Two-electron density-matrix bounds for HNB⁻, (4e, 4o)

The model geometry is linear, with these bond lengths in Å: B–N 1.29; N–H 1.00. H is the Coulomb Hamiltonian of 4 electrons in the 4 natural orbitals of a ¹A₁ CASSCF/cc-pVDZ solution, with 5 inner orbitals (5 a₁) kept full. This finite model is defined by its integrals in double precision, and its lower bounds say nothing about the continuum.

Orbitals (C2v labels; main atomic weights):
1 (b₁), 2 (b₂): π(B–N); N 2p 74%, B 2p 25%
3 (b₁), 4 (b₂): π*(B–N); B 2p 62%, N 2p 24%, non-valence 14%

The determinant Φ with occupations |2200⟩ lies at −79.6535 hartree. E is H's lowest singlet eigenvalue, in millihartree (mEh) from there, and −E will be called the correlation energy. How closely does each positivity condition bound E, and what does it forbid?

Energy bounds are rounded outwards (lower ones down, upper ones up). The gaps and percentages that follow come from the printed numbers, and are rounded down where marked ≥.

⟨H⟩ is linear in the one- and two-electron density matrices (the moments), so its minimum under conditions that every state obeys is a lower bound, here certified in interval arithmetic. The minimizing moments are called the optimum. With annihilators a, occupations n = a†a and their total N, ⟨B†B⟩ ≥ 0 for any linear combination B of monomials aa (D), a†a† (Q) or a†a (G). For aaa (T1) or a†aa (T2), the three-electron terms cancel in ⟨B†B + BB†⟩ ≥ 0. The moments are spin-invariant, and obey the sum rules ⟨X(N − 4)⟩ = ⟨XS_z⟩ = 0 for X = 1 or a†a. So the 4 electrons form 3 singlet and 3 triplet pairs, as do the 4 holes. The 50 distinct moments fill blocks of these sizes.
operators | A₁ | A₂ | B₁ | B₂
D, Q, spin 0 | 6 | 4 | 0 | 0
D, Q, spin 1 | 2 | 4 | 0 | 0
G, spin 0 | 8 | 8 | 0 | 0
G, spin 1 | 8 | 8 | 0 | 0
T1, spin 1/2 | 0 | 0 | 10 | 10
T1, spin 3/2 | 0 | 0 | 2 | 2
T2, spin 1/2 | 0 | 0 | 32 | 32
T2, spin 3/2 | 0 | 0 | 12 | 12

H couples Φ by V = 208 mEh to a function with occupations |1111⟩ that lies Δ = 1296 above it, so those two alone reach about Δ/2 − √(V² + Δ²/4) = −33. Full CI (12 ¹A₁ functions) gives a state Ψ with the leading weights |2200⟩ 0.9616, |1111⟩ 0.0164, |0220⟩ 0.0105, |2002⟩ 0.0105, |0022⟩ 0.0006 and occupations 1.961, 1.961, 0.039, 0.039. Ψ proves E ≤ −55.769 and is numerically exact, so a lower bound's gap to that is its own slack. Among cheaper upper bounds, CISD (9 functions) gives −54.31 and CISDT (11 functions) gives −54.53.

In the ladder, Pauli caps each spin orbital at one electron. An eigenvalue is the least value of a condition's mean square over B with coefficients of norm 1, and the last column has those below −10⁻⁵ of the next two conditions, at each optimum.
conditions | E ≥ | gap | gap over −E | seconds | eigenvalues
D | −231.5 | 175.731 | 315% | 0.01 | Q −0.85, G −0.93
D+Pauli | −231.5 | 175.731 | 315% | 0.01 | Q −0.85, G −0.93
DQ | −199.6 | 143.831 | 258% | 0.01 | G −0.41, T1 −0.18
DG | −57.87 | 2.101 | 3.8% | 0.02 | Q −0.011, T1 −0.0072
DQG | −57.026 | 1.257 | 2.3% | 0.03 | T1 −0.00044, T2 −0.00094
DQG+T1 | −56.764 | 0.995 | 1.8% | 0.03 | T2 −0.00086
DQG+T2 | −56.105 | 0.336 | 0.60% | 0.06 | –
DQG+T1+T2 | −56.105 | 0.336 | 0.60% | 0.07 | –

The D+Pauli optimum violates Q, for example on orbitals 1, 2 [π(B–N)]. Take B₁ = a†₁↑a†₁↓ and B₂ = a†₂↑a†₂↓.
rounded mean of | Ψ | D+Pauli
B₁†B₁ = (1−n₁↑)(1−n₁↓) = 1 − n₁↑ − n₁↓ + n₁↑n₁↓ | 0.011 | −0.206
B₂†B₂ = (1−n₂↑)(1−n₂↓) = 1 − n₂↑ − n₂↓ + n₂↑n₂↓ | 0.011 | −0.206
B₁†B₂ = a₁↓a₁↑a†₂↑a†₂↓ = a†₂↑a†₂↓a₁↓a₁↑ | 0.003 | −0.649
The last column's −0.206 for B₁ is already impossible, and the cross term makes it worse. For B = B₁ + B₂, ⟨B†B⟩ = −0.206 − 0.206 − 2×0.649 = −1.710, against 0.028 in Ψ. In all, Q closes 18% of the D+Pauli gap. Imposing this 2×2 block alone gives E ≥ −203.0, or 89% of the gain from Q. All of Q on these 2 orbitals gives E ≥ −203.0, or 89% of that gain.

The DQ optimum violates G, for example on orbitals 1, 2 [π(B–N)] and 3, 4 [π*(B–N)]. Take B₁ = a†₄↑a₂↑, B₂ = a†₃↓a₁↓ and B₃ = a†₁↑a₃↑.
rounded mean of | Ψ | DQ
B₁†B₁ = n₂↑(1−n₄↑) = n₂↑ − n₂↑n₄↑ | 0.980 | 0.922
B₂†B₂ = n₁↓(1−n₃↓) = n₁↓ − n₁↓n₃↓ | 0.980 | 0.922
B₃†B₃ = (1−n₁↑)n₃↑ = n₃↑ − n₁↑n₃↑ | 0.019 | 0.078
B₁†B₂ = a†₂↑a₄↑a†₃↓a₁↓ = −a†₂↑a†₃↓a₄↑a₁↓ | −0.011 | 0.000
B₁†B₃ = a†₂↑a₄↑a†₁↑a₃↑ = a†₁↑a†₂↑a₄↑a₃↑ | 0.053 | 0.268
B₂†B₃ = a†₁↓a₃↓a†₁↑a₃↑ = a†₁↑a†₁↓a₃↓a₃↑ | −0.103 | −0.269
For B = B₁ − B₂ − 3B₃, the last column gives ⟨B†B⟩ = 0.922 + 0.922 + 9×0.078 − 2×0.000 − 6×0.268 − 6×0.269 = −0.676, against 1.217 in Ψ. In all, G closes 99.1% of the DQ gap. Imposing this 3×3 block alone gives E ≥ −167.2, or 23% of the gain from G.

The DG optimum violates Q, for example on orbitals 1, 2 [π(B–N)] and 3, 4 [π*(B–N)]. Take B₁ = a†₃↑a†₃↓, B₂ = a†₄↑a†₄↓, B₃ = a†₂↑a†₂↓ and B₄ = a†₁↑a†₁↓.
rounded mean of | Ψ | DG
B₁†B₁ = (1−n₃↑)(1−n₃↓) = 1 − n₃↑ − n₃↓ + n₃↑n₃↓ | 0.972 | 0.972
B₂†B₂ = (1−n₄↑)(1−n₄↓) = 1 − n₄↑ − n₄↓ + n₄↑n₄↓ | 0.972 | 0.972
B₃†B₃ = (1−n₂↑)(1−n₂↓) = 1 − n₂↑ − n₂↓ + n₂↑n₂↓ | 0.011 | 0.012
B₄†B₄ = (1−n₁↑)(1−n₁↓) = 1 − n₁↑ − n₁↓ + n₁↑n₁↓ | 0.011 | 0.012
B₁†B₂ = a₃↓a₃↑a†₄↑a†₄↓ = a†₄↑a†₄↓a₃↓a₃↑ | 0.003 | 0.008
B₁†B₃ = a₃↓a₃↑a†₂↑a†₂↓ = a†₂↑a†₂↓a₃↓a₃↑ | −0.013 | −0.035
B₁†B₄ = a₃↓a₃↑a†₁↑a†₁↓ = a†₁↑a†₁↓a₃↓a₃↑ | −0.103 | −0.112
B₂†B₃ = a₄↓a₄↑a†₂↑a†₂↓ = a†₂↑a†₂↓a₄↓a₄↑ | −0.103 | −0.112
B₂†B₄ = a₄↓a₄↑a†₁↑a†₁↓ = a†₁↑a†₁↓a₄↓a₄↑ | −0.013 | −0.035
B₃†B₄ = a₂↓a₂↑a†₁↑a†₁↓ = a†₁↑a†₁↓a₂↓a₂↑ | 0.003 | 0.000
For B = B₁ + B₂ + 5B₃ + 5B₄, the last column gives ⟨B†B⟩ = 0.972 + 0.972 + 25×0.012 + 25×0.012 + 2×0.008 − 10×0.035 − 10×0.112 − 10×0.112 − 10×0.035 + 50×0.000 = −0.380, against 0.330 in Ψ. In all, Q closes 40% of the DG gap. Imposing this 4×4 block alone gives E ≥ −57.040, or 98% of the gain from Q.

The DQG optimum violates T1, for example on orbitals 1, 2 [π(B–N)] and 3, 4 [π*(B–N)]. Take B₁ = a₃↑a₂↓a₂↑ and B₂ = a₄↓a₂↑a₁↑ (braces are anticommutators).
rounded mean of | Ψ | DQG
{B₁†, B₁} = n₂↑n₂↓n₃↑ + (1−n₂↑)(1−n₂↓)(1−n₃↑) = 1 − n₂↑ − n₂↓ − n₃↑ + n₂↑n₂↓ + n₂↑n₃↑ + n₂↓n₃↑ | 0.02102 | 0.02273
{B₂†, B₂} = n₁↑n₂↑n₄↓ + (1−n₁↑)(1−n₂↑)(1−n₄↓) | 0.00560 | 0.00541
{B₁†, B₂} = −[n₂↑ + (1−n₂↑)]a†₂↓a†₃↑a₄↓a₁↑ = −a†₂↓a†₃↑a₄↓a₁↑ | −0.01085 | −0.01145
For B = B₁ + 2B₂, the last column gives ⟨B†B + BB†⟩ = 0.02273 + 4×0.00541 − 4×0.01145 = −0.00143, against 0.00002 in Ψ. In all, T1 closes 21% of the DQG gap. Imposing this 2×2 block alone gives E ≥ −56.887, or 53% of the gain from T1.

T2 closes 73% of the DQG gap. Its eigenvalue −0.00094 at that optimum belongs to B = 0.45 n₄↑a₂↑ + 0.35 n₄↓a₂↑ − 0.32 a†₃↑a₄↑a₁↑ − 0.30 a†₃↓a₄↑a₁↓ + 0.29 n₃↓a₂↑ + …

T2 closes 66% of the DQG+T1 gap. Its eigenvalue −0.00086 at that optimum belongs to B = 0.61 n₃↑a₁↑ + 0.40 n₃↓a₁↑ − 0.36 a†₄↑a₃↑a₂↑ − 0.28 a†₄↓a₃↑a₂↓ + 0.28 n₄↓a₁↑ + …

The optima's moments, here and above, are uncertified. In this selection, n with no arrow counts both spins, and S is an orbital's spin.
rounded mean of | Ψ | DQG+T1+T2 | DQG+T1 | DQG | DQ
n₁, n₂ | 1.961 | 1.960 | 1.959 | 1.959 | 1.844
n₃, n₄ | 0.039 | 0.040 | 0.041 | 0.041 | 0.156
a†₃↑a†₃↓a₁↓a₁↑ | −0.103 | −0.104 | −0.105 | −0.107 | −0.269
a†₄↑a†₄↓a₁↓a₁↑ | −0.013 | −0.013 | −0.013 | −0.009 | −0.005
S₁·S₃ | −0.011 | −0.011 | −0.012 | −0.012 | −0.001

So −56.105 ≤ E ≤ −55.769. CISD provably holds at least 54.31/57.026 ≥ 95.2% of the correlation energy by DQG, and 54.31/56.105 ≥ 96.8% by DQG+T1+T2.